First stop band for sound in a laminate of four layers

Longitudinal waves cross an infinite laminate of period 1, obeying −(p u′)′ = λ w u with λ = (2πν)². Its layers have thicknesses d = 0.3, 0.1, 0.2 and 0.4, moduli p = 2, 5, 10 and 2, and densities w = 8, 5, 2 and 1.5. Bound the frequencies ν₁ and ν₂ at the edges of the first gap.

Bounds are rounded outwards (lower ones down, upper ones up). Percentages come from the printed numbers, and those after “at least” are rounded down.

The edges are the two lowest antiperiodic eigenvalues λⱼ = 1/xⱼ, and by Hadamard's theorem the period's transfer matrix has (2 + tr T)/4 = Π(1 − λxⱼ). A layer with r = d/p, m = wd and φ² = λrm multiplies (u, pu′) by [[cos φ, r sin φ/φ], [−λm sin φ/φ, cos φ]]. The running product T is a power series with exact rational coefficients, shown here cut short and rounded:

through layer | r | m | T₁₁ | T₁₂ | T₂₁ | T₂₂
1 | 0.15 | 2.4 | 1 − 0.18λ + 0.0054λ² | 0.15 − 0.009λ | −2.4λ + 0.144λ² | 1 − 0.18λ + 0.0054λ²
2 | 0.02 | 0.5 | 1 − 0.233λ + 0.0092642λ² | 0.17 − 0.013383λ | −2.9λ + 0.24683λ² | 1 − 0.26λ + 0.010929λ²
3 | 0.02 | 0.4 | 1 − 0.295λ + 0.015213λ² | 0.19 − 0.01929λ | −3.3λ + 0.35217λ² | 1 − 0.332λ + 0.017416λ²
4 | 0.2 | 0.6 | 1 − 1.015λ + 0.11715λ² | 0.39 − 0.10109λ | −3.9λ + 0.73917λ² | 1 − 0.506λ + 0.051790λ²

The full, unrounded product has
(2 + tr T)/4 ≈ 1 − 0.38025 λ + 0.0422340 λ² − 0.00182757 λ³ + 4.21460×10⁻⁵ λ⁴ − 6.04018×10⁻⁷ λ⁵ + …

The xⱼ are the Green's operator's eigenvalues, all positive, and Newton's identities give its traces sₙ = Σ xⱼⁿ:
s₁ = Σr Σm/4 = 0.39×3.9/4 = 0.38025
s₂ ≈ 0.38025 s₁ − 0.0422340 × 2 ≈ 0.0601221
s₃ ≈ 0.38025 s₂ − 0.0422340 s₁ + 0.00182757 × 3 ≈ 0.0122847
s₄ ≈ 0.38025 s₃ − 0.0422340 s₂ + 0.00182757 s₁ − 4.21460×10⁻⁵ × 4 ≈ 0.00265841
s₅ ≈ 0.38025 s₄ − 0.0422340 s₃ + 0.00182757 s₂ − 4.21460×10⁻⁵ s₁ + 6.04018×10⁻⁷ × 5 ≈ 0.000588900

Since x₁ ≤ s₁, ν₁ ≥ 0.258 (Lyapunov, Krein). The ratio sₙ/sₙ₋₁ bounds x₁ from below, being a weighted mean of the xⱼ. Likewise the roots of (s₃ − xs₂)(s₅ − xs₄) = (s₄ − xs₃)² are Ritz values, and bound x₁ and x₂ from below. From these s₂ to s₅, x² − 0.30825x + 0.018767 ≈ 0, so x₁ ≥ 0.22474 and x₂ ≥ 0.0835. Each leaves less of s₅ for the other: x₁⁵ + x₂⁵ ≤ s₅, with x₂ ≤ x₁, gives x₁ ≤ 0.22564 and x₂ ≤ 0.110. The exact traces confirm all four. Without rounding, in terms of ν = 1/(2π√x), and ending at other traces, against a true gap of about 0.18399 (uncertified, from the roots of 2 + tr T):

last trace | ν₁ | ν₂ | share of the gap proved
1 | ≥ 0.258 | ≥ 0.365 | none
2 | [0.321, 0.401] | ≥ 0.382 | none
3 | [0.331, 0.353] | ≥ 0.403 | 27.2%
4 | [0.3340, 0.3400] | [0.430, 0.812] | 48.9%
5 | [0.33505, 0.33573] | [0.481, 0.551] | 79.0%
6 | [0.335228, 0.335275] | [0.510, 0.524] | 95.0%
7 | [0.3352420, 0.3352450] | [0.5178, 0.5199] | 99.2%
8 | [0.3352429, 0.3352431] | [0.51901, 0.51933] | 99.9%
9 | [0.3352429, 0.3352430] | [0.519196, 0.519246] | 99.98%

Nine traces take 27 ms and forbid 0.3352430 < ν < 0.519196, a band 43% as wide as its central frequency. By their upper bounds, the two edges supply at least 59% and 24% of s₁, and 93% and 6.7% of s₃. The travel time is Σ√(rm) ≈ 0.600 + 0.100 + 0.0894 + 0.346, so Bragg's condition gives ν ≈ 0.440, inside the gap.